Is there a gap in a qutrit chain with the moves 01 ↔ 02 and 12 ↔ 21?

Each site of an infinite chain has the states |0⟩, |1⟩, |2⟩, and H = Σhᵢ, where hᵢ acts on 2 consecutive sites as P₁ + P₂, with orthogonal projectors on
P₁: 2|01⟩ − |02⟩
P₂: 3|12⟩ − 2|21⟩
Bound Δ, the infimum of the positive spectrum over all finite defects and domain walls between zero-energy states.

All bounds are rounded outwards (lower ones down, upper ones up). The percentage width comes from the printed bounds.

The moves conserve the count N(1) + N(2). Up to period 3, the repeating patterns on which no term acts are 0, 1 and 2.

Upper bounds. H maps a finite defect in such patterns only to other shapes and positions of it, and any positive level among these is at least Δ (z is the Bloch phase per step, tried at ±1). A search of hundreds of defects for low levels gave these examples:
- …000 1 000… and …000 2 000… form a closed class, which stays in place. On it 5H = [[4,−2], [−2,1]]. Here there is 1 zero mode, and the next level is 1.
- …111 2 111… only hops, in steps of 1. On it 13H = 13 − 6z − 6z⁻¹. At z = 1 this is 1/13.
- …000 11111 000… belongs to a closed class of 32 shapes, which stays in place. Here there is 1 zero mode, and the next level is at most 0.04072.
- …000 1111111 000… reaches 128 shapes. Keeping 3, 10, 40, 128 of them, always adding the narrowest neighbour (widths up to 7, 7, 7, 7), and minimizing ⟨H²⟩/⟨H⟩, which ignores zero modes, gives Δ ≤ 0.266, 0.150, 0.0653, 0.0325.

On 3 sites, h₁+h₂ splits the strings on which it acts into connected classes:
001 002 (and 4 more with this spectrum): [[4,−2], [−2,1]]/5, eigenvalues 0, 1
011 012 021 022: [[52,0,−26,0], [0,97,−30,−26], [−26,−30,33,0], [0,−26,0,13]]/65, characteristic polynomial x(x − 1)(13x² − 26x + 5), eigenvalues 0, (13 − 2√26)/13, 1, (13 + 2√26)/13
112 121 211 (and 1 more with this spectrum): [[9,−6,0], [−6,13,−6], [0,−6,4]]/13, eigenvalues 0, 7/13, 19/13

A short certificate, checked exactly, is M = {h₁,h₂} + ΣᵢΣ_P aᵢ(P) Pᵢ ≥ 0, where h = ΣP:
projector | a₁, a₂ | 1 − Σa
P₁ | 0.97, 0.002 | 0.028
P₂ | 0.337, 0.635 | 0.028
The anticommutators have total weight 1 at distance 1, as in H², and farther terms commute and have products ≥ 0. So the translates of M add up to at most H² − 0.028H, and Δ ≥ 0.028. On each class of connected states on which a term acts, M is
001 002 (and 2 more with this spectrum): [[4,−2], [−2,1]]/2500, eigenvalues 0, 1/500
010 020: [[388,−194], [−194,97]]/500, eigenvalues 0, 97/100
011 012 021 022: [[10088,2400,−6644,0], [2400,30203,−9810,−8644], [−6644,−9810,6662,2400], [0,−8644,2400,2522]]/13000, eigenvalues 0, 0.0000767, 97/100, 2.84
112 121 211 (and 1 more with this spectrum): eigenvalues 0, 0.000550, 1.40
120 210: eigenvalues 0, 0.337

Lower bounds. Let εₘ be the least nonzero level of m consecutive terms with open ends. Terms more than 1 apart commute, so their products are ≥ 0, and ‖h‖ ≤ 1. Squaring the block and adding its translates, as Knabe did, then gives Δ ≥ (mεₘ − 1)/(m − 1), which no length below makes positive. More flexibly, a semidefinite program makes Σᵢⱼhᵢhⱼ/(m − |i − j|) − γΣhᵢ/m + Y⊗1 − 1⊗Y ≥ 0 on the block, where Y acts on the excited states of m − 1 terms, within each class of strings that they connect. Over all translates Y cancels and only distant products are missing, so H² ≥ γH and Δ ≥ γ.
m | largest matrix | εₘ ≥ | in the class of | unknowns in Y | γ | seconds
2 | 4 | 0.2155 | 011 | 2 | 0.0298 | 0.04
3 | 8 | 0.0898 | 0111 | 17 | 0.0298 | 0.1
4 | 16 | 0.0539 | 01111 | 107 | 0.0298 | 0.3
5 | 32 | 0.0407 | 011111 | 602 | 0.0298 | 0.9
6 | 64 | 0.0350 | 0111111 | 3211 | 0.0298 | 10
7 | 128 | 0.0324 | 01111111 | – | not run | 0.5
8 | 256 | 0.0311 | 011111111 | – | not run | 1

What mattered at m = 5. Each version of that inequality is limited by a worst block state (uncertified), whose products at distance 0, 1, … add up to about the best γ, in units of its energy. With Y = 0 it has 28, 42, 20, 8, 2% of its energy on successive terms, whereas Y forces equal shares.
version | % of its energy in the leading parts of h | products by distance | γ
Y = 0 | P₂: 72, P₁: 28 | 1.000, −1.199, ≈0, ≈0, ≈0 | none
no products beyond distance 1 | P₂: 76, P₁: 24 | 1.0000, −0.9701 | 0.0298
full | P₂: 76, P₁: 24 | 1.0000, −0.9701, ≈0, ≈0, ≈0 | 0.0298

So 0.0298 ≤ Δ ≤ 0.0325, a width of 8.3% of the upper bound.